Certifying the spin gap of 1,2,4,5-tetramethylenebenzene in the Pariser–Parr–Pople model

The molecule is C₁₀H₁₀, with the SMILES [CH2]C1=CC(=C)C(=C)C=C1[CH2]. Its 10 carbons, numbered in that order, have one π orbital each, and the 10 bonds are 1–2–3–4–5, 6–7, 8–9–10, 2–9, 4–6 and 6–8. The Hamiltonian is H = −t Σ hᵢⱼ + U Σ nᵢ↑nᵢ↓ + Σ Vᵢⱼ(nᵢ − 1)(nⱼ − 1), where hᵢⱼ = Σσ (c†ᵢσ cⱼσ + h.c.) hops along a bond. Here t = 2.4 eV and U = 11.26 eV. The geometry is idealized as flat, with bonds of 1.4 Å, regular rings and radial bonds from the rings. The last sum has each pair of atoms once. At r Å apart, Vᵢⱼ is Ohno's form U/√(1 + (Ur/14.4)²) rounded to 0.01 eV, which at the shortest distances gives 7.59 eV at 1.40 Å, 5.25 eV at 2.425 Å and 4.68 eV at 2.80 Å.

For 10 π electrons in this finite lattice model, E(S) is the lowest energy with total spin S. Which spin lies lowest, and by how much?

Bounds are rounded outwards (lower ones down, upper ones up). Gaps and ratios come from the rounded numbers.

The Hückel levels are ±5.527, ±3.883, ±3.127, ±1.483 and 0 (twice) eV, so 10 free electrons leave an open shell, with two in the two orbitals at 0 eV. That level is spanned by |1⟩ − |3⟩ + |5⟩ and |7⟩ − |8⟩ + |10⟩, which share no atom. Atoms 1, 3, 5, 6 and 9 form one sublattice, against five in the other, so Ovchinnikov's rule suggests S = 0. The table has the first four of the six possible spins.

S | multiplets | free electrons | E(S) ≤ (Lanczos vector)
0 | 19,404 | −28.04 | −20.018
1 | 29,700 | −28.04 | −19.861
2 | 12,375 | −25.07 | −17.931
3 | 1,925 | −18.82 | −13.422

The trial states suggest Δ = E(1) − E(0) ≈ 0.157 eV, but a positive lower bound on Δ needs a lower bound on E(1) above −20.018 eV. We minimize ⟨H⟩ over moments for which ⟨A†B⟩ is a positive semidefinite matrix, and verify the dual solution in interval arithmetic. The sector enters as ⟨A†Z⟩ = 0 for Z = Σnᵢ − 10 and the total Sᶻ − S and S⁺, which annihilate a multiplet's top state. Moments are averaged over particle–hole conjugation and the four permutations of the atoms that preserve H. Rung 0 draws A and B from 1, cᵢσ, nᵢ, nᵢ↑nᵢ↓, cᵢ↑cᵢ↓ and the spins Sᵢ, and each later rung adds a family, all together with adjoints, spin-rotated images and i ↔ j.

rung | added | moments | seconds | E(0) ≥ | E(1) ≥ | Δ ≥ | Δ ≤
0 | – | 72 and 119 | 0.1 | −28.040 | −28.040 | −8.022 | 8.179
1 | nᵢ↓cᵢ↑ on the 10 atoms | 91 and 157 | 0.2 | −24.062 | −23.530 | −3.512 | 4.201
2 | c†c and cc on all 45 pairs (the D, Q and G conditions) | 471 and 1147 | 6.7 | −20.406 | −20.149 | −0.131 | 0.545
3 | Sᶻᵢcⱼ↑ + S⁻ᵢcⱼ↓ on the 10 bonds | 518 and 1235 | 6.9 | −20.363 | −20.143 | −0.125 | 0.502
4 | nᵢcⱼ↑ on the 10 bonds | 596 and 1392 | 8.1 | −20.315 | −20.120 | −0.102 | 0.454
5 | c†ⱼ↓cᵢ↑cᵢ↓ on the 10 bonds | 705 and 1611 | 12 | −20.297 | −20.115 | −0.097 | 0.436
6 | Sᶻᵢcₖ↑ + S⁻ᵢcₖ↓ on the 14 pairs i, k two bonds apart | 917 and 2063 | 19 | −20.272 | −20.095 | −0.077 | 0.411

No rung proves Δ > 0: the last leaves 0.234 eV between the bounds on E(1), which is 1.5 times the expected gap. The differences of each rung's two lower bounds, 0.532, 0.257, 0.220, 0.195, 0.182 and 0.177 eV from rung 1 on, are only estimates. At rung 6, a rotation-invariant mixture with only ⟨S²⟩ ≥ 2 has 917 moments and gives E(1) ≥ −20.241 eV, a loss of 0.146 eV. Keeping Sᶻ = 1 but dropping the condition on S⁺ gives −20.099 eV, a loss of 0.004 eV.

Some uncertified moments at rung 6, beside the symmetry-averaged trial states', are:

moment | S = 0, optimum | S = 0, trial | S = 1, optimum | S = 1, trial
⟨Sᶻ₁⟩ | 0.000 | 0.000 | 0.193 | 0.191
⟨Sᶻ₂⟩ | 0.000 | 0.000 | −0.039 | −0.042
⟨Sᶻ₃⟩ | 0.000 | 0.000 | 0.192 | 0.203
⟨h₁₂⟩ | 1.333 | 1.357 | 1.343 | 1.379
⟨h₂₃⟩ | 1.044 | 1.037 | 1.038 | 1.032
⟨h₂₉⟩ | 0.724 | 0.703 | 0.688 | 0.656
electrons per orbital at −3.127 | 1.928 | 1.934 | 1.929 | 1.938
electrons per orbital at −1.483 | 1.799 | 1.798 | 1.794 | 1.812
electrons per orbital at 0.000 | 1.000 | 1.000 | 1.000 | 1.000
electrons per orbital at 1.483 | 0.201 | 0.202 | 0.206 | 0.188

For the plain Hubbard model on the same graph, in units of t, the first rungs give these lower bounds on Δ.

model | E(0) ≤ | E(1) ≤ | difference | rung 1 | rung 2 | rung 3 | rung 4 | rung 5 | rung 6
Hubbard, U = 1t | −9.571 | −9.547 | 0.024 | −0.125 | −0.009 | 0.003 | 0.003 | 0.006 | 0.010
Hubbard, U = 2t | −7.866 | −7.811 | 0.055 | −0.369 | −0.073 | −0.030 | −0.027 | −0.020 | 0.000
Hubbard, U = 4t | −5.468 | −5.389 | 0.079 | −0.726 | −0.276 | −0.147 | −0.129 | −0.109 | −0.057